Testing whether energies add for a Coulomb-plus-linear potential in two dimensions

A particle in two dimensions has H = −∇² + V with V = 9r − 16/r (ħ²/2m = 1). E₀ is its lowest energy. The ground state has no node, so work among radial states. Here ∇²ψ = ψ″ + ψ′/r, with weight r. Let e₁ and e₂ be the corresponding energies with V replaced by V₁ = −16/r and by V₂ = 9r. Prove or refute the claim E₀ ≥ e₁ + e₂.

Bounds are rounded outwards (lower ones down, upper ones up). Percentages and bounds on e₁ + e₂ come from the rounded numbers as printed.

Adding the two Hamiltonians counts the kinetic energy twice, so the claim is not automatic. For real W(r), integrating ‖ψ′ + Wψ‖² by parts gives H = A†A + U, with A = d/dr + W and U = V + div W − W², where div W = W′ + W/r (it is enough to treat ψ that vanish near r = 0). As A†A ≥ 0, H ≥ inf U, and a number lies under U if the difference can be written with no negative term.

For V₁. With W = a, U = −a² + (a − 16)/r, and inf U is largest near a = 16.0. For W = 16,
  div W = 16/r and W² = 256
  U = −256
so e₁ ≥ −256.

For V₂. With W = a, U = 9r − a² + a/r, and inf U is largest near a = 1.31. For W = 1,
  div W = 1/r and W² = 1
  U = 9r − 1 + 1/r
  r(U − 5) = 9r² − 6r + 1 = 9(r − 1/3)² ≥ 0
so e₂ ≥ 5.

For V. The state ψ = e^(−ar) has ⟨rⁿ⁺¹⟩/⟨rⁿ⟩ = (n + 2)/(2a), and kinetic energy a². So ⟨H⟩ = a² + 9/a − 32a, which has a minimum near a = 16.0, and a = 16 gives E₀ ≤ 256 + 9/16 − 512 = −4087/16 < −255.43.

So E₀ ≤ −255.43 < −251.00 ≤ e₁ + e₂, and the claim is false. Numerically (uncertified) e₁ ≈ −256.000, e₂ ≈ 7.517 and E₀ ≈ −255.438, so the sum is off by 2.7% of the kinetic energy (257).